How much charge puts LiHe⁴⁺'s 1sσ level at −7.03125?

An electron in ℝ³ has H = −½Δ − λ(3/r_A + 2/r_B) in atomic units, with A and B fixed 0.8 apart. 1sσ is the lowest level with axial angular momentum 0. We enclose the coupling λ at which its energy is −7.03125.

Bounds are rounded outwards (lower ones down, upper ones up), and the denominator ⟨P·WP⟩ is rounded down. Gaps come from the printed bounds.

Put ξ = (r_A+r_B)/0.8, η = (r_B−r_A)/0.8 and ψ = e^(−1.5ξ)P(ξ,η). Times 2r_Ar_B, the equation becomes LP = λWP, with W = 4ξ + 0.8η ≥ 3.2 and
LP = −(ξ²−1)(P_ξξ − 3P_ξ) − 2ξ(P_ξ − 1.5P) − (1−η²)(P_ηη − 2.25P) + 2ηP_η.
L is symmetric for the weight e^(−3ξ), under which ξ and η are independent, with ⟨ξ⟩ = 4/3, ⟨ξ²⟩ = 17/9, ⟨ξ³⟩ = 26/9, ⟨ξ⁴⟩ = 131/27, ⟨η²⟩ = 1/3, ⟨η⁴⟩ = 1/5, ⟨η⁶⟩ = 1/7 and ⟨η⁸⟩ = 1/9.

λ is the lowest eigenvalue of this problem, and Temple's bound needs a floor ρ under the second. The values of 1/λ are the eigenvalues of the attraction relative to −½Δ + 7.03125. For one charge Z they are (4/15)Z times 1 (once), 1/2, 1/3, …, from hydrogen's levels at m = 0. By Weyl's inequality, the sum's second is at most A's second plus B's first. So 1/λ₂ ≤ (4/5)(1/2) + (8/15)(1), and ρ = 15/14 will do. Adding the two top ones already gives λ ≥ 3/4.

L acts as
L(1) = 2.25 + 3ξ − 2.25η²,
L(η) = 4.25η + 3ξη − 2.25η³,
L(η²) = −2 + 8.25η² + 3ξη² − 2.25η⁴,
L(ξ) = −3 + 0.25ξ + 6ξ² − 2.25ξη²,
so P = 5 + ξ + 3η + 3η² has LP = 2.25 + 15.25ξ + 12.75η + 6ξ² + 9ξη + 13.5η² + 6.75ξη² − 6.75η³ − 6.75η⁴ and WP = 20ξ + 4η + 4ξ² + 12.8ξη + 2.4η² + 12ξη² + 2.4η³.
Then ⟨P·LP⟩/⟨P·WP⟩ ≈ 323.146/327.502, the mean, is between 0.9866 and 0.9867, so λ ≤ 0.9867. The residual f = LP − 0.99WP is
2.25 − 4.55ξ + 8.79η + 2.04ξ² − 3.672ξη + 11.124η² − 5.13ξη² − 9.126η³ − 6.75η⁴.
Averaged over η, f² is about 29.597 − 70.674ξ + 64.822ξ² − 25.541ξ³ + 4.1616ξ⁴, and its exact coefficients give ⟨f²⟩ ≤ 4.22. The variance is at most ⟨f²/W⟩/⟨P·WP⟩, and W ≥ 3.2 puts that under 4.22/(3.2×327.502) ≤ 0.00403. Temple's bound, mean − variance/(ρ − mean), is λ ≥ 0.9866 − 0.00403/(15/14 − 0.9867) ≥ 0.939.

Goerisch's device recovers what W ≥ 3.2 wastes: for any polynomial w, ⟨f²/W⟩ ≤ 2⟨fw⟩ − ⟨Ww²⟩ + ⟨(f−Ww)²⟩/3.2. From 1.32 at w = 0, the best w of degrees (0,1) in ξ and η gives 1.09 (λ ≥ 0.9473), (1,2) gives 0.938 (λ ≥ 0.9527), (1,4) gives 0.696 (λ ≥ 0.9615), (2,6) gives 0.670 (λ ≥ 0.9624) and (4,8) gives 0.666 (λ ≥ 0.9625).

At w = 0, dropping any term but the 5 from 5 + ξ + 3η + 3η² leaves [0.73, 1.02] without 3η, [0.51, 1.01] without 3η² and [0.878, 0.988] without ξ.

Lehmann's method maximizes Temple's bound over all P of given degrees in ξ and η, still with ρ = 15/14. The small w has the same degrees as P, and the large w, which the gap refers to, one more in ξ and two more in η. Each row raises whichever degree turns out to help more.
degrees | λ ≥ (small w) | λ ≥ (large w) | λ ≤ | gap/λ | time
(0,0) | none | 0.333 | 1.032 | 71% | 2 ms
(0,1) | 0.426 | 0.644 | 1.006 | 37% | 3 ms
(0,2) | 0.896 | 0.933 | 0.988 | 5.6% | 4 ms
(1,2) | 0.954 | 0.965 | 0.985 | 2.0% | 10 ms
(1,3) | 0.9783 | 0.9805 | 0.9841 | 0.37% | 20 ms
(1,4) | 0.98228 | 0.98303 | 0.98400 | 0.099% | 20 ms
(2,4) | 0.98374 | 0.98383 | 0.98397 | 0.014% | 50 ms
(2,5) | 0.983843 | 0.983895 | 0.983960 | 0.0066% | 90 ms
(3,5) | 0.9839431 | 0.9839498 | 0.9839587 | 0.00090% | 0.2 s

By scaling, charges 3 and 2 at the distance 0.8λ have the energy (−7.03125)/λ². By the virial theorem, distance times energy falls as they part, so LiHe⁴⁺ at 0.8 has 1sσ below (−7.03125)/0.983959 ≤ −7.145.